Gap between bands 1 and 2 of a Dirac cone in a hexagonal superlattice with plane group p6mm

In the infinite plane, H = σ·p + U + mσz with p = −i∇ and

U = −0.3 C₁
m = 0.2 + 0.1 C₂
C₁ = cos x + cos y + cos(x − y)
C₂ = cos 3x + cos 3y + cos(3x − 3y)

The coordinates are the phases of the reciprocal basis vectors b₁ and b₂, the second anticlockwise of the first, and energies are in units of ħ|b₁| times the cone's velocity. Reciprocal vectors G = (h, j) have integer entries, and |G|² = h² + hj + j². Number the bands in order as …, −1, 1, …, continuing from the bare cones. Bound Δ = min E₂(k) − max E₁(k).

Bounds, including those on ‖W‖ and |k| below, are rounded outwards (lower ones down, upper ones up). Percentages and bounds on Δ come from the printed numbers.

Subdivision and term-by-term estimates bound the two entries of W = U + mσz: −0.58 ≤ 0.2 − 0.3 C₁ + 0.1 C₂ ≤ 0.96 and −1.4 ≤ −0.2 − 0.3 C₁ − 0.1 C₂ ≤ 0.3. So ‖W‖ ≤ 1.4.

H has no lowest level, so a truncated matrix A gives no bound by itself. In the window |E| < 0.82, and for |k| ≤ 0.578, an omitted wave keeps a margin d = |G| − 0.578 − 1.4 − 0.82. If every d is positive, the omitted block of H − E has an inverse between ±1/d, even while W is being switched on. So by the Schur complement, with N states kept, bands 1 and 2 lie between levels N/2 + 1 and N/2 + 2 of A − R and the same levels of A + R, where R = Σ W|p⟩⟨p|W/d over the omitted states. A bound counts only if it falls inside the window. Where a coarse search puts the edges:

states | least d | E₁ at K, in A | certified | E₂ at M, in A | certified
14 | (√3 − 0.578) − 2.22 ≈ −1.07 | 0.4224 | no bound | 0.5612 | no bound
38 | (√7 − 0.578) − 2.22 ≈ −0.15 | 0.3718 | no bound | 0.4858 | no bound
86 | (√13 − 0.578) − 2.22 ≈ 0.81 | 0.3705 | [0.365, 0.376] | 0.4768 | [0.4719, 0.4818]
170 | (√25 − 0.578) − 2.22 ≈ 2.20 | 0.37128 | [0.37126, 0.37130] | 0.47718 | [0.47714, 0.47722]

In A, E₁ is too low with 86 states and too high with 14 or 38 states, and E₂ is too low with 86 states and too high with 14 or 38 states. The lattice's symmetries, with the spin turned to match and time reversed for each reflection, leave 1/12 of the zone, a triangle with corners Γ = (0, 0), M = (1/2, 0) and K = (1/3, 1/3).

k | bare cones | E₁ | E₂
Γ | 0, 1.00 | [0.119, 0.120] | [0.710, 0.711]
M | 0.50, 0.50 | [0.353, 0.354] | [0.477, 0.478]
K | 0.58, 0.58 | [0.371, 0.372] | [0.490, 0.491]

A is affine in k. On a triangle, the top Ritz value of A + R in the centre's states up to band 1 is convex, and so greatest at a corner. Six triangles give E₁ ≤ 0.399:

corners | top Ritz value there
Γ, (1/4, 0), (1/6, 1/6) | 0.124, 0.228, 0.255
(1/6, 1/6), (1/3, 1/12), (1/4, 1/4) | 0.255, 0.312, 0.342
(1/4, 0), M, (1/6, 1/6) | 0.231, 0.394, 0.255
(1/4, 1/4), (1/3, 1/12), (1/3, 5/24) | 0.338, 0.314, 0.357
(1/4, 1/4), (1/3, 5/24), K | 0.344, 0.355, 0.387
(1/3, 1/12), M, K | 0.328, 0.366, 0.399

For E₂, add to A − R a large multiple of the projector on the centre's states up to band 1. By its rank, the least eigenvalue is still at most the level that bounds E₂. That is concave, and so least at a corner. Six triangles give E₂ ≥ 0.450:

corners | least eigenvalue there
Γ, (1/4, 0), (1/6, 1/6) | 0.701, 0.594, 0.572
(1/6, 1/6), (1/3, 1/12), K | 0.565, 0.516, 0.450
(1/4, 0), (1/3, 1/12), (1/6, 1/6) | 0.594, 0.518, 0.576
(1/4, 0), (3/8, 0), (1/3, 1/12) | 0.593, 0.521, 0.519
(1/3, 1/12), M, K | 0.504, 0.460, 0.465
(3/8, 0), M, (1/3, 1/12) | 0.519, 0.458, 0.519

Conversely, E₁ ≥ 0.37126 at K and E₂ ≤ 0.47722 at M, so Δ ≤ 0.10596. The slack is the distance to that, as a share of its size. Now bisect the worst cell repeatedly, each half keeping its parent's bound if that is better.

triangles | max E₁ ≤ | min E₂ ≥ | Δ ≥ | slack | time
6 + 6 | 0.399 | 0.450 | 0.051 | 52% | 0.7 s
24 + 24 | 0.37151 | 0.47658 | 0.10507 | 0.84% | 2.9 s
100 + 100 | 0.37130 | 0.47714 | 0.10584 | 0.11% | 12 s

So 0.10584 ≤ Δ ≤ 0.10596. Discarding the cells whose bounds rule them out puts the maximum within 0.0091 of K and the minimum within 0.037 of M, up to symmetry, so the gap is indirect.